Two-electron density-matrix bounds for triacetylene (C₆H₂), (12e, 12o)

The model geometry is linear, with these bond lengths in Å: C1–C2, C5–C6 1.21; C2–C3, C4–C5 1.35; C3–C4 1.22; C1–H1, C6–H2 1.05. H is the Coulomb Hamiltonian of 12 electrons in the 12 natural orbitals of a ¹Ag CASSCF/cc-pVDZ solution, with 13 inner orbitals (7 ag, 6 b₁u) kept full. This finite model is defined by its integrals in double precision, and its lower bounds say nothing about the continuum.

Orbitals (D2h labels; main atomic weights):
1 (b₂u), 2 (b₃u): π(C–C); C3/C4 2p 50%, C2/C5 2p 34%
3 (b₂g), 4 (b₃g): π(C1–C2, C5–C6); C2/C5 2p 52%, C1/C6 2p 43%
5 (b₂u), 6 (b₃u): mixed π; C3/C4 2p 45%, C1/C6 2p 40%
7 (b₂g), 8 (b₃g): mixed π; C3/C4 2p 44%, C1/C6 2p 42%
9 (b₂u), 10 (b₃u): π*(C1–C2, C5–C6); C2/C5 2p 51%, C1/C6 2p 44%
11 (b₂g), 12 (b₃g): π*(C–C); C3/C4 2p 51%, C2/C5 2p 34%

The determinant Φ with occupations |222222000000⟩ lies at −228.1859 hartree. E is H's lowest singlet eigenvalue, in millihartree (mEh) from there, and −E will be called the correlation energy. How closely does each positivity condition bound E, and what does it forbid?

Energy bounds are rounded outwards (lower ones down, upper ones up). The gaps and percentages that follow come from the printed numbers, and are rounded down where marked ≥.

⟨H⟩ is linear in the one- and two-electron density matrices (the moments), so its minimum under conditions that every state obeys is a lower bound, here certified in interval arithmetic. The minimizing moments are called the optimum. With annihilators a, occupations n = a†a and their total N, ⟨B†B⟩ ≥ 0 for any linear combination B of monomials aa (D), a†a† (Q) or a†a (G). For aaa (T1) or a†aa (T2), the three-electron terms cancel in ⟨B†B + BB†⟩ ≥ 0. The moments are spin-invariant, and obey the sum rules ⟨X(N − 12)⟩ = ⟨XS_z⟩ = 0 for X = 1 or a†a. So the 12 electrons form 21 singlet and 45 triplet pairs, as do the 12 holes. The 1,428 distinct moments fill blocks of these sizes.
operators | Ag | B₁g | B₂g | B₃g | Au | B₁u | B₂u | B₃u
D, Q, spin 0 | 24 | 18 | 0 | 0 | 18 | 18 | 0 | 0
D, Q, spin 1 | 12 | 18 | 0 | 0 | 18 | 18 | 0 | 0
G, spin 0 | 36 | 36 | 0 | 0 | 36 | 36 | 0 | 0
G, spin 1 | 36 | 36 | 0 | 0 | 36 | 36 | 0 | 0
T1, spin 1/2 | 0 | 0 | 143 | 143 | 0 | 0 | 143 | 143
T1, spin 3/2 | 0 | 0 | 55 | 55 | 0 | 0 | 55 | 55
T2, spin 1/2 | 0 | 0 | 432 | 432 | 0 | 0 | 432 | 432
T2, spin 3/2 | 0 | 0 | 198 | 198 | 0 | 0 | 198 | 198

H couples Φ by V = 101 mEh to a function with occupations |222211110000⟩ that lies Δ = 637 above it, so those two alone reach about Δ/2 − √(V² + Δ²/4) = −16. Full CI (56,928 ¹Ag functions) gives a state Ψ with the leading weights |222222000000⟩ 0.819, |222211110000⟩ 0.013, |222220200000⟩ 0.010, |222202020000⟩ 0.010, |222112011000⟩ 0.0091, |221221100100⟩ 0.0091 and occupations 1.953, 1.953, 1.939, 1.939, 1.910, 1.910, 0.102, 0.102, 0.058, 0.058, 0.038, 0.038. Ψ proves E ≤ −214.88 and is numerically exact, so a lower bound's gap to that is its own slack. Among cheaper upper bounds, CISD (191 functions) gives −186, CISDT (1,511 functions) gives −188 and CISDTQ (7,162 functions) gives −212.6.

In the ladder, Pauli caps each spin orbital at one electron. An eigenvalue is the least value of a condition's mean square over B with coefficients of norm 1, and the last column has those below −10⁻⁵ of the next two conditions, at each optimum.
conditions | E ≥ | gap | gap over −E | seconds | eigenvalues
D | −8450 | 8235.12 | 3832% | 0.8 | Q −2.0, G −15
D+Pauli | −7439 | 7224.12 | 3362% | 0.8 | Q −1.0, G −10
DQ | −5666 | 5451.12 | 2537% | 0.8 | G −5.0, T1 −0.50
DG | −249.4 | 34.52 | 16% | 1.2 | Q −0.041, T1 −0.036
DQG | −245.1 | 30.22 | 14% | 1.4 | T1 −0.016, T2 −0.025
DQG+T1 | −233.03 | 18.15 | 8.4% | 4.8 | T2 −0.011
DQG+T2 | −218.12 | 3.24 | 1.5% | 38 | –
DQG+T1+T2 | −218.12 | 3.24 | 1.5% | 41 | –

D alone lets orbital 3 [π(C1–C2, C5–C6)] hold 2.79 electrons, and Pauli closes 12% of the D gap.

The D+Pauli optimum violates Q, for example on orbitals 3, 4 [π(C1–C2, C5–C6)]. Take B₁ = a†₄↑a†₄↓ and B₂ = a†₃↑a†₃↓.
rounded mean of | Ψ | D+Pauli
B₁†B₁ = (1−n₄↑)(1−n₄↓) = 1 − n₄↑ − n₄↓ + n₄↑n₄↓ | 0.009 | 0.136
B₂†B₂ = (1−n₃↑)(1−n₃↓) = 1 − n₃↑ − n₃↓ + n₃↑n₃↓ | 0.009 | 0.136
B₁†B₂ = a₄↓a₄↑a†₃↑a†₃↓ = a†₃↑a†₃↓a₄↓a₄↑ | 0.002 | −1.067
In the last column the cross term's size exceeds the Cauchy–Schwarz limit √(0.136×0.136) = 0.136. For B = B₁ + B₂, ⟨B†B⟩ = 0.136 + 0.136 − 2×1.067 = −1.862, against 0.022 in Ψ. In all, Q closes 25% of the D+Pauli gap. Imposing this 2×2 block alone gains next to nothing. All of Q on these 2 orbitals gains next to nothing.

The DQ optimum violates G, for example on orbitals 7, 8 [mixed π]. For B = a†₇↑a₈↑, B†B = (1−n₇↑)n₈↑ = n₈↑ − n₇↑n₈↑ has the mean 0.044 in Ψ, but −1.999 in that optimum. In all, G closes 99.4% of the DQ gap. Imposing this inequality alone gains next to nothing. All of G on these 2 orbitals gains next to nothing.

The DG optimum violates Q, for example on orbitals 5, 6 [mixed π]. For B = a†₅↑a†₆↑, B†B = (1−n₅↑)(1−n₆↑) = 1 − n₅↑ − n₆↑ + n₅↑n₆↑ has the mean 0.005 in Ψ, but −0.008 in that optimum. In all, Q closes 12% of the DG gap. Imposing this inequality alone gains next to nothing. All of Q on these 2 orbitals gains next to nothing.

The DQG optimum violates T1, for example on orbitals 2 [π(C–C)], 3 [π(C1–C2, C5–C6)], 7 [mixed π], 10 [π*(C1–C2, C5–C6)] and 11 [π*(C–C)]. Take B₁ = a₁₁↑a₇↑a₃↑ and B₂ = a₁₀↑a₇↑a₂↑ (braces are anticommutators).
rounded mean of | Ψ | DQG
{B₁†, B₁} = n₃↑n₇↑n₁₁↑ + (1−n₃↑)(1−n₇↑)(1−n₁₁↑) = 1 − n₃↑ − n₇↑ − n₁₁↑ + n₃↑n₇↑ + n₃↑n₁₁↑ + n₇↑n₁₁↑ | 0.0128 | 0.0061
{B₂†, B₂} = n₂↑n₇↑n₁₀↑ + (1−n₂↑)(1−n₇↑)(1−n₁₀↑) | 0.0068 | 0.0044
{B₁†, B₂} = [n₇↑ + (1−n₇↑)]a†₃↑a†₁₁↑a₁₀↑a₂↑ = a†₃↑a†₁₁↑a₁₀↑a₂↑ | 0.0046 | 0.0076
In the last column the cross term's size exceeds the Cauchy–Schwarz limit √(0.0061×0.0044) = 0.0052. For B = B₁ − B₂, ⟨B†B + BB†⟩ = 0.0061 + 0.0044 − 2×0.0076 = −0.0047, against 0.0104 in Ψ. In all, T1 closes 40% of the DQG gap. Imposing this 2×2 block alone gains next to nothing. All of T1 on these 5 orbitals gives E ≥ −244.9, or 1.7% of the gain from T1.

The DQG optimum violates T2, for example on orbitals 1 [π(C–C)], 4 [π(C1–C2, C5–C6)], 5, 8 [mixed π], 9 [π*(C1–C2, C5–C6)] and 12 [π*(C–C)]. Take B₁ = a†₁↓a₉↑a₅↑, B₂ = a†₁↓a₁₂↑a₄↑, B₃ = a†₁↓a₈↑a₄↑ and B₄ = a†₁↓a₉↑a₁↑.
rounded mean of | Ψ | DQG
{B₁†, B₁} = (1−n₁↓)n₅↑n₉↑ + n₁↓(1−n₅↑)(1−n₉↑) = n₁↓ − n₁↓n₅↑ − n₁↓n₉↑ + n₅↑n₉↑ | 0.03092 | 0.03958
{B₂†, B₂} = (1−n₁↓)n₄↑n₁₂↑ + n₁↓(1−n₄↑)(1−n₁₂↑) | 0.02793 | 0.02360
{B₃†, B₃} = (1−n₁↓)n₄↑n₈↑ + n₁↓(1−n₄↑)(1−n₈↑) | 0.01829 | 0.01241
{B₄†, B₄} = n₁↑(1−n₁↓)n₉↑ + (1−n₁↑)n₁↓(1−n₉↑) | 0.01632 | 0.01222
{B₁†, B₂} = [(1−n₁↓) + n₁↓]a†₅↑a†₉↑a₁₂↑a₄↑ = a†₅↑a†₉↑a₁₂↑a₄↑ | 0.00622 | 0.00570
{B₁†, B₃} = [(1−n₁↓) + n₁↓]a†₅↑a†₉↑a₈↑a₄↑ = a†₅↑a†₉↑a₈↑a₄↑ | −0.00893 | −0.00936
{B₁†, B₄} = [(1−n₁↓)n₉↑ − n₁↓(1−n₉↑)]a†₅↑a₁↑ = −(n₁↓ − n₉↑)a†₅↑a₁↑ | −0.00404 | 0.00051
{B₂†, B₃} = [(1−n₁↓)n₄↑ − n₁↓(1−n₄↑)]a†₁₂↑a₈↑ = −(n₁↓ − n₄↑)a†₁₂↑a₈↑ | 0.00715 | 0.00595
{B₂†, B₄} = [(1−n₁↓) + n₁↓]a†₄↑a†₁₂↑a₉↑a₁↑ = a†₄↑a†₁₂↑a₉↑a₁↑ | 0.00455 | 0.00763
{B₃†, B₄} = [(1−n₁↓) + n₁↓]a†₄↑a†₈↑a₉↑a₁↑ = a†₄↑a†₈↑a₉↑a₁↑ | −0.00741 | −0.00730
For B = B₁ − 2B₂ + 3B₃ + 3B₄, the last column gives ⟨B†B + BB†⟩ = 0.03958 + 4×0.02360 + 9×0.01241 + 9×0.01222 − 4×0.00570 − 6×0.00936 + 6×0.00051 − 12×0.00595 − 12×0.00763 − 18×0.00730 = −0.01461, against 0.07765 in Ψ. In all, T2 closes 89% of the DQG gap. Imposing this 4×4 block alone gains next to nothing. All of T2 on these 6 orbitals gives E ≥ −243.9, or 4.4% of the gain from T2.

T2 closes 82% of the DQG+T1 gap. Its eigenvalue −0.011 at that optimum belongs to B = 0.37 a†₅↑a₈↑a₁↑ + 0.27 a†₅↓a₈↑a₁↓ − 0.24 a†₁₂↓a₈↓a₈↑ + 0.21 a†₆↑a₇↑a₁↑ − 0.19 a†₆↓a₈↑a₂↓ + …

The optima's moments, here and above, are uncertified. In this selection, n with no arrow counts both spins, and S is an orbital's spin.
rounded mean of | Ψ | DQG+T1+T2 | DQG+T1 | DQG | DQ
n₁, n₂ | 1.953 | 1.951 | 1.948 | 1.943 | 1.000
n₃, n₄ | 1.939 | 1.936 | 1.931 | 1.929 | 1.000
n₅, n₆ | 1.910 | 1.905 | 1.891 | 1.880 | 1.000
n₇, n₈ | 0.102 | 0.108 | 0.122 | 0.135 | 1.000
n₉, n₁₀ | 0.058 | 0.061 | 0.066 | 0.068 | 1.000
n₁₁, n₁₂ | 0.038 | 0.039 | 0.042 | 0.045 | 1.000
a†₈↑a†₈↓a₅↓a₅↑ | −0.103 | −0.106 | −0.105 | −0.135 | 0.000
a†₁₀↑a†₁₀↓a₃↓a₃↑ | −0.058 | −0.059 | −0.062 | −0.069 | 0.000
a†₇↑a†₇↓a₃↓a₃↑ | −0.052 | −0.053 | −0.054 | −0.055 | 0.000
S₁·S₈ | −0.010 | −0.010 | −0.010 | −0.008 | 0.000
S₃·S₇ | −0.010 | −0.010 | −0.013 | −0.014 | 0.000

So −218.12 ≤ E ≤ −214.88. CISD provably holds at least 186/245.1 ≥ 75.8% of the correlation energy by DQG, and 186/218.12 ≥ 85.2% by DQG+T1+T2.